Temple's bound for an excited level of H₈⁷⁺ as a square antiprism

Nuclei 1–4 (charge 1) are at height z = 0.9, 1.05 from the z axis, at azimuths 0°, 90°, 180° and 270°; nuclei 5–8 (charge 1) are at height z = −0.9, 1.05 from the z axis, at azimuths 45°, 135°, 225° and 315°. They are held fixed. An electron in ℝ³, at distances r₁, …, r₈ from them, has H = −½Δ − 1/r₁ − … − 1/r₈ in atomic units. We enclose the lowest level E that transforms like z under D₄d, about the centroid, from a trial function's mean ⟨H⟩ and variance σ².

Bounds are rounded outwards (lower ones down, upper ones up), and gaps come from the printed numbers. Each basis's ⟨H⟩ and Eckart's numerator are rounded up, and ρ and Eckart's denominator down.

The point group D₄d makes all 8 sites equivalent. The distances, which the sums use unrounded, are
site | to 1 | to 2 | to 3 | to 4 | to 5 | to 6 | to 7 | to 8 | others' charge/distance, summed
1 | 0 | 1.48 | 2.1 | 1.48 | 1.97 | 2.65 | 2.65 | 1.97 | 3.59

All trial functions below have E's symmetry. If ρ is at most the next level of that symmetry, then ⟨(H−E)(H−ρ)⟩ ≥ 0, so E ≥ ⟨H⟩ − σ²/(ρ − ⟨H⟩) once ⟨H⟩ < ρ. Birman–Schwinger with N Sturmian shells on each of the 8 sites and a bounded tail certifies these floors under the first three such levels:
N | lowest | second | third | time
2 | −5.76 | −4.32 | −4.08 | 30 ms
4 | −4.14 | −2.35 | −2.20 | 20 ms
6 | −4.07 | −2.21 | −1.94 | 30 ms
8 | −4.06 | −2.20 | −1.92 | 60 ms
12 | −4.05 | −2.20 | −1.92 | 0.4 s
19 | −4.045 | −2.192 | −1.914 | 11 s
So take ρ = −2.2.

As a first trial function u, add up
2e^(−0.3rᵢ²) + 10e^(−1.5rᵢ²) + 2e^(−10rᵢ²) for i = 1–4, and its negative for i = 5–8.
With T = −½Δ and V = T − H, normalized u has ⟨T⟩ = 1.28, ⟨V⟩ = 5.18, ‖Tu‖² = 3.531, 2⟨Tu,Vu⟩ = 16.870 and ⟨V²⟩ = 29.480. So ⟨H⟩ is in [−3.91, −3.90] and σ² = ‖Hu‖² − ⟨H⟩² ≈ 3.531 − 16.870 + 29.480 − 15.238, from unrounded integrals, is at most 0.903, which gives E ≥ −3.91 − 0.903/1.7 ≥ −4.45.

Now give each site Gaussians with exponents 0.03×2.5ʲ, j = 0–32 for s, 0–16 for p, 0–7 for d and 2–5 for f, and keep their combinations of that symmetry; the interval integrals take 23 s. Temple uses the Ritz vector, and Lehmann's bound is Temple's maximized over the basis, which grows in j or in angular momentum, whichever gives the smaller σ². The split is the percentage of σ² within 0.06 of a site, from 0.06 to 0.6, and beyond 0.6 (uncertified).
basis | size | ⟨H⟩ | σ² ≤ | split | Temple | Lehmann | its gap/(−E)
s, j≤4 | 5 | −3.923 | 1.09 | 28/47/25 | −4.56 | −4.31 | 9.6%
s, j≤7 | 8 | −3.951 | 0.634 | 48/20/32 | −4.32 | −4.18 | 5.7%
sp, j≤7 | 24 | −4.0400 | 0.347 | 80/15/5 | −4.229 | −4.130 | 2.2%
sp, j≤11 | 36 | −4.0408 | 0.0835 | 71/8/21 | −4.087 | −4.068 | 0.67%
sp, j≤16 | 51 | −4.04087 | 0.0311 | 23/20/57 | −4.0578 | −4.0486 | 0.19%
spd, j≤16 | 75 | −4.04379 | 0.00671 | 87/3/10 | −4.0475 | −4.0471 | 0.082%
spd, j≤21 | 80 | −4.043791 | 0.00152 | 44/12/44 | −4.04462 | −4.04444 | 0.016%
spdf, j≤21 | 96 | −4.043848 | 0.000639 | 94/1/5 | −4.04420 | −4.04419 | 0.0085%
spdf, j≤26 | 101 | −4.0438483 | 0.000102 | 60/7/33 | −4.043904 | −4.043901 | 0.0013%
spdf, j≤32 | 107 | −4.0438483 | 4.53×10⁻⁵ | 10/15/75 | −4.043873 | −4.043871 | 0.00056%
In the last row Temple's bound is 4.53×10⁻⁵/1.84 ≈ 2.5×10⁻⁵ under ⟨H⟩, and beats the Sturmian floor −4.045.

Raising the top exponent from 6.8×10⁶ to 6.7×10⁸ divides σ² by 6.3 and lifts Temple's bound by 0.00030, while the unrounded ⟨H⟩ moves by less than 10⁻⁹. In the row sp, j≤16, Lehmann's vector cuts Temple's error, measured from −4.0438483, 2.9-fold although only 89% of it is the wanted state; 11% is the last row's second Ritz state, at −2.19.

Leaving out some of the 107 functions moves the two unrounded bounds as follows:
left out | ⟨H⟩ rises by | Lehmann falls by
j>11 | 3.0×10⁻⁶ | 0.021
exponents up to 0.075 | 5.5×10⁻⁸ | 3.3×10⁻⁷
p | 0.0023 | 0.0063
d | 0.0015 | 0.0017
f | 5.6×10⁻⁵ | 0.00026

The second level's floor from N = 2, −4.32, is under E itself and can't serve as ρ. With ρ = −2.35 from N = 4, Temple's last gap would be 2.7×10⁻⁵ in place of 2.5×10⁻⁵. Lehmann's method with two levels under ρ = −1.92 gives E ≥ −4.043868. Its floor for the second level of this symmetry is no better than the Sturmian one, which, with the second Ritz value, puts that level in [−2.19200, −2.19174], which is [1.85184, 1.85213] above E. By Eckart's inequality, at most (⟨H⟩ − E)/(ρ − E) ≤ 2.0×10⁻⁵/1.84 ≤ 1.1×10⁻⁵ of the last Ritz vector's squared norm lies outside the true state. Altogether −4.043868 ≤ E ≤ −4.0438483.